Freezing one spin at a time: a lower bound for a 16-site piece of the square lattice in the Hubbard model

The sites, with one orbital each, lie on a square grid:

 1   2
 3   4   5   6
     7   8   9  10  11
            12  13  14
            15  16

The 21 nearest-neighbour bonds are 1–2, 3–4–5–6, 7–8–9–10–11, 12–13–14, 15–16, 1–3, 2–4, 4–7, 5–8, 6–9, 9–12, 10–13, 11–14, 12–15 and 13–16. The Hamiltonian is H = −Σ tᵢⱼhᵢⱼ + U Σ nᵢ↑nᵢ↓, where hᵢⱼ = Σσ (c†ᵢσ cⱼσ + h.c.) hops along a bond. The hopping tᵢⱼ is 1.5 on 8–9, and 1 on the other bonds, with U = 2.

We bound E₀, the lowest energy of this finite lattice model with 14 electrons, from below using only 16×16 matrices.

Bounds are rounded outwards (lower ones down, upper ones up), unless marked “about”. Gaps and percentages come from the printed numbers.

The one-electron levels are ±3.040, ±2.482, ±1.912, ±1.414, ±0.906, ±0.607 and 0 (four times), so 14 free electrons leave an open shell, with two in the four orbitals at 0. Minimizing the one-body part and the interaction separately gives about −20.72. From above, the best determinant found, with Sᶻ = 1, gives −15.035 and a matrix-product state of bond dimension 200 gives E₀ ≤ −15.772, a correlation energy of 0.737.

Every multiplet has a state with seven electrons of each spin. Write H = H↑ + H↓, where H↑ has the up spins' one-body terms and half of the interaction. The down electrons don't move in H↑ (a Falicov–Kimball model), so its minimum is found by freezing them on seven sites, raising those by 1, and filling the lowest seven levels. H↓ has the same minimum. There are 11,440 patterns, in 4,680 symmetry classes, and all were bounded in interval arithmetic in 0.3 s. These are the lowest eight and the highest two. A bond is cut if just one of its ends holds a frozen electron.

frozen on | equivalent patterns | bonds cut | moving electrons there | energy ≥
{2, 3, 8, 10, 12, 14, 16} | 1 | 17 | 1.51 | −8.5335
{2, 3, 6, 10, 12, 14, 16} | 1 | 16 | 1.45 | −8.5286
{2, 3, 7, 10, 12, 14, 16} | 1 | 16 | 1.46 | −8.5208
{2, 3, 4, 10, 12, 14, 16} | 1 | 14 | 1.55 | −8.5054
{2, 3, 5, 10, 12, 14, 16} | 1 | 17 | 1.48 | −8.5009
{2, 3, 6, 10, 13, 14, 15} | 2 | 13 | 1.51 | −8.4813
{2, 3, 6, 8, 10, 14, 16} | 2 | 16 | 1.48 | −8.4772
{2, 3, 7, 10, 13, 14, 15} | 2 | 13 | 1.51 | −8.4754
{1, 4, 5, 6, 7, 8, 9} | 1 | 6 | not unique | −7.7373
{4, 5, 6, 7, 9, 10, 13} | 2 | 10 | 1.78 | −7.7245

With {2, 3, 8, 10, 12, 14, 16} frozen, the filled levels are −2.701, −2.129, −1.526, −1, −0.714, −0.463 and 0, and the next is 0.517. Before rounding, the filled levels add up to the table's first energy, so E₀ ≥ 2×(−8.5335) = −17.0670. That closes 74% of the distance from −20.72 to the upper bound and leaves 176% of the correlation energy.

Nothing yet makes the frozen and the moving electrons share one density, as the two spins do at Sᶻ = 0 in any multiplet. Adding Σ wᵢ(nᵢ↑ − nᵢ↓) to H↑ and subtracting it from H↓ leaves H unchanged, and keeps the halves mirror images. A moving electron now pays wᵢ and a frozen one −wᵢ. The table gives mean densities per spin and site for the pattern above, each rounded on its own, and tuned values of w, with w₁ = 0.

equivalent sites | frozen | moving | trial state | w
1 | 0 | 0.59 | 0.39 | 0
2, 3 | 1 | 0.18 | 0.27 | −0.06
4 | 0 | 0.47 | 0.41 | 0.04
5 | 0 | 0.54 | 0.48 | 0.04
6 | 0 | 0.47 | 0.49 | 0.04
7 | 0 | 0.56 | 0.48 | 0.04
8 | 1 | 0.28 | 0.42 | 0.02
9 | 0 | 0.59 | 0.47 | 0.11
10, 12 | 1 | 0.22 | 0.45 | −0.03
11, 15 | 0 | 0.77 | 0.49 | −0.02
13 | 0 | 0.74 | 0.49 | −0.01
14, 16 | 1 | 0.21 | 0.46 | −0.03

lowest patterns now | bonds cut | filled levels' sum ≥ | Σw over the pattern | energy ≥
{1, 2, 4, 9, 11, 13, 15} | 16 | −8.2373 | 0.04 | −8.2773
{2, 3, 7, 9, 13, 14, 15} | 16 | −8.3072 | −0.03 | −8.2772
{1, 4, 6, 8, 13, 14, 15} | 17 | −8.2348 | 0.04 | −8.2748
{1, 2, 4, 6, 9, 11, 13} | 14 | −8.1743 | 0.1 | −8.2743
{1, 4, 6, 8, 11, 14, 16} | 15 | −8.2540 | 0.02 | −8.2740
{1, 4, 6, 9, 13, 14, 15} | 16 | −8.1437 | 0.13 | −8.2737

So E₀ ≥ 2×(−8.2773) = −16.5546, and the gap shrinks by 40%, to 106% of the correlation energy. For other U and electron numbers N the same steps give:

U | N | a lowest pattern at w = 0 | bonds cut | E₀ ≥ | with tuned w | E₀ ≤ (determinant)
−4 | 14 | {1, 5, 7, 9, 11, 13, 15} | 19 | −40.154 | −39.887 | −36.888
0.5 | 14 | {2, 3, 10, 11, 13, 14, 15} | 9 | −19.682 | −19.484 | −19.263
4 | 14 | {2, 3, 6, 10, 12, 14, 16} | 16 | −14.681 | −14.063 | −11.082
8 | 14 | {2, 3, 5, 6, 7, 11, 15} | 13 | −12.256 | −11.386 | −7.550
16 | 14 | {2, 3, 6, 11, 14, 15, 16} | 10 | −10.573 | −9.769 | −5.934
2 | 8 | {1, 2, 6, 7} | 6 | −16.761 | −16.144 | −15.568
2 | 10 | {2, 6, 7, 14, 16} | 10 | −17.709 | −17.196 | −16.323
2 | 12 | {2, 3, 11, 12, 14, 16} | 11 | −17.826 | −17.174 | −16.032
2 | 16 | {2, 3, 5, 7, 9, 11, 13, 15} | 21 | −15.822 | −15.822 | −13.894
2 | 18 | {1, 4, 5, 6, 7, 9, 11, 13, 15} | 17 | −13.067 | −12.555 | −11.035
2 | 20 | {1, 4, 5, 6, 7, 8, 9, 11, 12, 13} | 11 | −9.826 | −9.174 | −8.032